How many s, p, d, f and g electrons does Tm¹⁰⁺ have?

The thulium ion Tm¹⁰⁺ has 59 electrons and a fixed nucleus, with H = Σᵢ(−½∇ᵢ² − 69/rᵢ) + W (continuum, nonrelativistic, atomic units), where W sums 1/rᵢⱼ over 1711 pairs. Let n count the electrons with orbital angular momentum l. Bound ⟨n⟩ in an exact ground state, of energy E.

Bounds are rounded outwards (lower ones down, upper ones up). The gap and percentages come from the printed numbers.

The Hartree–Fock determinant [Kr] 4d¹⁰ 4f¹¹ 5s² ⁴I° gives E ≤ −12911. So for any number t, a lower bound L on H + tn gives, in the ground state, t⟨n⟩ ≥ L − E ≥ L + 12911. Smearing the 59 electrons to Gaussians of width s lowers their repulsion, and their difference from a screening charge (charges q shaped like exp(−r²/a²)) has a positive Coulomb energy. Dropping that square gives Onsager's inequality W ≥ Σᵢu(rᵢ) − D, with u(r) = maxₛ[Σq erf(r/√(a² + s²))/r − 1/(√(2π)s)] and D = ΣΣqq′/√(π(a² + a′²)). That leaves independent electrons, whose lowest levels we add up. At t = 0, (q, a) = (1.8, 0.022), (7, 0.066), (17.5, 0.18), (31.9, 0.51) gives D ≤ 4732.68 (the unrounded sum of self-energies near 58.8, 296, 679, 796 and cross terms near 204, 196, 127, 721, 490, 1165). At a few radii, with one term for each Gaussian and the smeared electron's self-energy last, adding the terms as rounded:

r | best s | u(r) | screened charge 69 − ru
0.01 | 0.015 | 73 + 116 + 109 + 71 − 27 = 342 | 65.6
0.03 | 0.020 | 51 + 108 + 108 + 70 − 20 = 317 | 59.5
0.1 | 0.041 | 18.0 + 65.2 + 97.4 + 69.5 − 9.7 = 240.4 | 45.0
0.3 | 0.095 | 6.0 + 23.3 + 56.2 + 62.4 − 4.2 = 143.7 | 25.9
1 | 0.33 | 1.80 + 7.00 + 17.50 + 31.26 − 1.21 = 56.35 | 12.7
3 | 1.3 | 0.60 + 2.33 + 5.83 + 10.61 − 0.31 = 19.06 | 11.8

Lower bounds on the filled levels of −½∇² − 69/r + u are 1s² −2053.22, 2s² −341.69, 2p⁶ −328.08, 3s² −82.75, 3p⁶ −76.34, 3d¹⁰ −64.10, 4s² −22.05, 4p⁶ −19.37, 4d¹⁰ −14.42, 5s² −8.22, 4f¹¹ −7.97, so E ≥ −8431.47 − 4732.68 ≥ −13165. That gap, 254 or 2.0% of the upper bound's size, gets divided by t, so t can't be small, while a large t distorts the atom.

The term tn shifts every level of one l by t, so t > 0 bounds the count from below and t < 0 from above. Each time the screening is refitted and the levels are refilled. An l that the determinant leaves empty is only lowered. The table has the best t tried from a round series, and, if that gives information, a smaller and a larger one.

l | t | L | count
s | 150 | −12382 | ≥ 3.5
s | 300 | −11782 | ≥ 3.7
s | 700 | −10896 | ≥ 2.8
s | −15 | −13370 | ≤ 30.6
s | −30 | −13692 | ≤ 26.1
s | −70 | −15031 | ≤ 30.3
p | 30 | −12728 | ≥ 6.1
p | 70 | −12248 | ≥ 9.4
p | 150 | −11728 | ≥ 7.8
p | −15 | −13568 | ≤ 43.8
p | −30 | −14096 | ≤ 39.5
p | −70 | −15798 | ≤ 41.3
d | 30 | −12785 | ≥ 4.2
d | 70 | −12394 | ≥ 7.3
d | 150 | −12344 | ≥ 3.7
d | −15 | −13598 | ≤ 45.8
d | −30 | −14132 | ≤ 40.7
d | −70 | −15771 | ≤ 40.9
f | 3000 | −13131 | ≥ −0.1 (no information)
f | −15 | −13396 | ≤ 32.4
f | −30 | −13805 | ≤ 29.8
f | −70 | −15045 | ≤ 30.5
g | −10 | −13192 | ≤ 28.1
g | −20 | −13325 | ≤ 20.7
g | −50 | −14144 | ≤ 24.7

With the s levels raised by 300, (q, a) = (2, 0.023), (7.2, 0.07), (16, 0.18), (32.9, 0.51) gives D ≤ 4634.42 and, per electron, the lower bounds 1s² −1757.50, 2p⁶ −331.67, 3p⁶ −78.56, 3d¹⁰ −66.52, 2s² −45.08, 4p⁶ −20.12, 4d¹⁰ −15.16, 4f¹⁴ −8.64, 5p³ −7.52, so H + tn ≥ −7147.58 − 4634.42 ≥ −11782. Compared with t = 0, the filling has 3 more in 4f and 3 more in 5p, with 2 fewer in 3s, 2 fewer in 4s and 2 fewer in 5s. Hence the s count is ≥ (−11782 + 12911)/300 ≥ 3.7.

With the p levels raised by 70, (q, a) = (2.3, 0.024), (8.4, 0.078), (19.9, 0.21), (27.6, 0.58) gives D ≤ 4653.68 and, per electron, the lower bounds 1s² −2054.88, 2s² −343.23, 2p⁶ −259.75, 3s² −84.26, 3d¹⁰ −65.55, 4s² −23.41, 4d¹⁰ −15.72, 4f¹⁴ −9.18, 5s² −8.59, 3p⁶ −7.85, 5d³ −6.02, so H + tn ≥ −7593.62 − 4653.68 ≥ −12248. Compared with t = 0, the filling has 3 more in 4f and 3 more in 5d, with 6 fewer in 4p. Hence the p count is ≥ (−12248 + 12911)/70 ≥ 9.4.

With the d levels lowered by 30, (q, a) = (3, 0.028), (12.8, 0.1), (20.6, 0.28), (21.6, 1.1) gives D ≤ 4012.70 and, per electron, the lower bounds 1s² −2070.31, 2s² −357.71, 2p⁶ −344.18, 3d¹⁰ −110.07, 3s² −98.67, 3p⁶ −92.31, 4d¹⁰ −56.22, 5d¹⁰ −40.17, 6d¹⁰ −34.83, 4s −34.01, so H + tn ≥ −10119.23 − 4012.70 ≥ −14132. Compared with t = 0, the filling has 10 more in 5d and 10 more in 6d, with 1 fewer in 4s, 6 fewer in 4p, 11 fewer in 4f and 2 fewer in 5s. Hence the d count is ≤ (−14132 + 12911)/(−30) ≤ 40.7.

Taking the best rows, and that each count lies between 0 and 59:

l | determinant | certified
s | 2 + 2 + 2 + 2 + 2 | 3.7 to 26.1
p | 6 + 6 + 6 | 9.4 to 39.5
d | 10 + 10 | 7.3 to 40.7
f | 11 | 0.0 to 29.8
g | 0 | 0.0 to 20.7

The lower bounds account for 20.4 of the 59 electrons, or 35%. The table shows a positive mean count for s, p and d, and leaves that open for f and g.